The third D level of three bosons on a centre of charge 6, by projecting the repulsion

Three identical spinless bosons of unit mass and charge −1 move around a fixed charge Z = 6. In the continuum and in atomic units, H = Σᵢ(pᵢ²/2 − 6/rᵢ) + Σᵢ<ⱼ 1/rᵢⱼ. The sector D has L = 2 and even parity, with multiplets at E₁ ≤ E₂ ≤ …. Enclose E₃.

Bounds and ranges are rounded outwards (lower ends down, upper ends up), with the blocks' levels rounded down. The shares kept and each step's gap come from the printed numbers.

Without repulsion the orbitals lie at −18/n², and D begins with 1s²3d at −38; 1s²4d at −37.125; 1s²5d at −36.72; 1s²6d at −36.5. So E₃ ≥ −36.72. As Z → ∞ the third level becomes 1s²5d. The hydrogenic Slater integrals of 1s²5d, in units of Z, are F⁰ = 5/8 for 1s²; F⁰ = 402821/10077696, G² = 99875/272097792 for 1s5d.

For a projector P on pair functions, Cauchy–Schwarz gives 1/r₁₂ ≥ P(P r₁₂ P)⁻¹P (Bazley). With a single function this replaces ⟨1/r₁₂⟩ by 1/⟨r₁₂⟩. At Z = 6 the three pairs of 1s²5d D are:
pair | number | ⟨1/r₁₂⟩ | ⟨r₁₂⟩ | share kept
1s² S | 1 | F⁰ = 3.750 | 0.3646 | 73%
1s5d D | 2 | F⁰ + G²/5 = 0.2403 | 5.757 | 72%
Summed over pairs, that keeps 3.09 of a repulsion of 4.23.

Let P cover all pairs from 1s, 3d–5d, so that a boson outside this set feels no repulsion. Lower all omitted orbitals of each l to the first of them, written for instance ≥6d (Fox). This comparison Hamiltonian splits into blocks. The inner block, with all three in the set, has 35 states, starting at −34.161, −33.765 and −33.469. The others have infinitely degenerate levels. Here are the lowest few, one for each symmetry of the core, which is named by its largest component:
1s² S + ≥6d: −33.258 − 18/36 ≥ −33.758
1s + ≥2p, ≥2p: −18.000 − 18/4 − 18/4 ≥ −27.000
The first undercuts −33.469, so E₃ ≥ −33.758.

Next we add hydrogenic shells or compact orbitals r^(l+j) exp(−12r), j = 0, 1, …, whose one-boson levels are also replaced by lower bounds. Compact (1,1) means one s and one p in all. At each step E₃ lies above the lesser of the two block columns, and below full CI in the same orbitals, all verified in interval arithmetic. Gaps are relative to 3.996, the best CI energy's rise above −36.72, and times leave out the integrals and the other moves.
step | added | states | inner block's third level | lowest other block | CI | gap | seconds | other moves tried, and their gaps
1 | 1s, 3d–5d | 35 | −33.469 | S + ≥6d at −33.758 | −32.150 | 40% | 0.05 | –
2 | compact (1,1) | 55 | −32.919 | S + ≥6d at −33.208 | −32.214 | 25% | 0.02 | 6d–7d: 25%
3 | 6d–7d | 172 | −33.032 | S + ≥8d at −32.990 | −32.632 | 10% | 0.06 | compact (2,2,1): 19%
4 | compact (2,2,1) | 346 | −32.858 | S + ≥8d at −32.816 | −32.696 | 4.1% | 0.1 | 8d: 10%
5 | compact (3,3,2,1) | 719 | −32.809 | S + ≥8d at −32.767 | −32.716 | 2.3% | 0.1 | 8d: 4.0%; 4f: 4.1%
6 | compact (5,4,3,2) | 1454 | −32.788 | S + ≥8d at −32.747 | −32.722 | 1.7% | 0.2 | 8d: 2.3%; 4f: 2.3%
7 | compact (7,6,5,4,3) | 5254 | −32.769 | S + ≥8d at −32.729 | −32.724 | 1.1% | 0.5 | 8d: 1.7%; 4f: 1.7%
8 | 8d | 5979 | −32.769 | S + ≥9d at −32.670 | −32.724 | 1.1% | 0.6 | 4f: 1.1%
Step 3 moves the limiting block's ≥6d to ≥8d, worth 18(1/36 − 1/64) = 0.219, and the bound, now set by the inner block, gains 0.176. Thus −32.769 ≤ E₃ ≤ −32.724, from step 8.

These diagnostics are uncertified, and use unrounded values. The last CI state's repulsion of 3.75 comes mainly from the pair symmetries below. The fourth column is the share that the projection misses in each step's own CI state. The last is how far the third inner level, whichever state that then is, falls if this symmetry's repulsion is dropped.
symmetry | pairs | repulsion | missed at steps 1–8 | fall
S | 1.00 | 3.44 | 27%, 6.5%, 6.5%, 3.0%, 2.1%, 1.7%, 1.2%, 1.2% | 3.55
D | 2.00 | 0.314 | 26%, 26%, 1.5%, 1.3%, 1.0%, 0.74%, 0.39%, 0.35% | 0.397
In all 0.041 is missed, 97% of it in S pairs, against a last gap of 0.045. Traces aside, the CI state (in brackets, the inner block's) has 1.999 (1.999) s and 1.000 (1.000) d bosons, and in unscreened orbitals it includes 74% (69%) 1s²6d, 12% (15%) 1s²5d, 10% (11%) 1s²4d and 3.1% (3.1%) 1s²3d.

The D continuum starts at the lowest S level of two bosons, which a separate calculation puts in [−32.407, −32.406]. So E₃ is bound by 0.317 to 0.363. Step 8's other eigenvalues put E₁ in [−33.343, −33.292] and E₂ in [−32.951, −32.903]. With the inner block's next level in place of its third, the lower bound on E₄ first clears −32.724 at step 8, with −32.670, which proves E₄ − E₃ ≥ 0.054.

Beyond first order, Δ = E₃ + (51/50)Z² − 0.70509Z lies in [−0.280, −0.234]. Projection and CI at other charges give:
Z = 4 (1s, 3d–9d, 4f + 25 compact): E₃ in [−13.759, −13.734], Δ in [−0.260, −0.234]
Z = 10 (1s, 3d–8d + 25 compact): E₃ in [−95.278, −95.174], Δ in [−0.329, −0.224]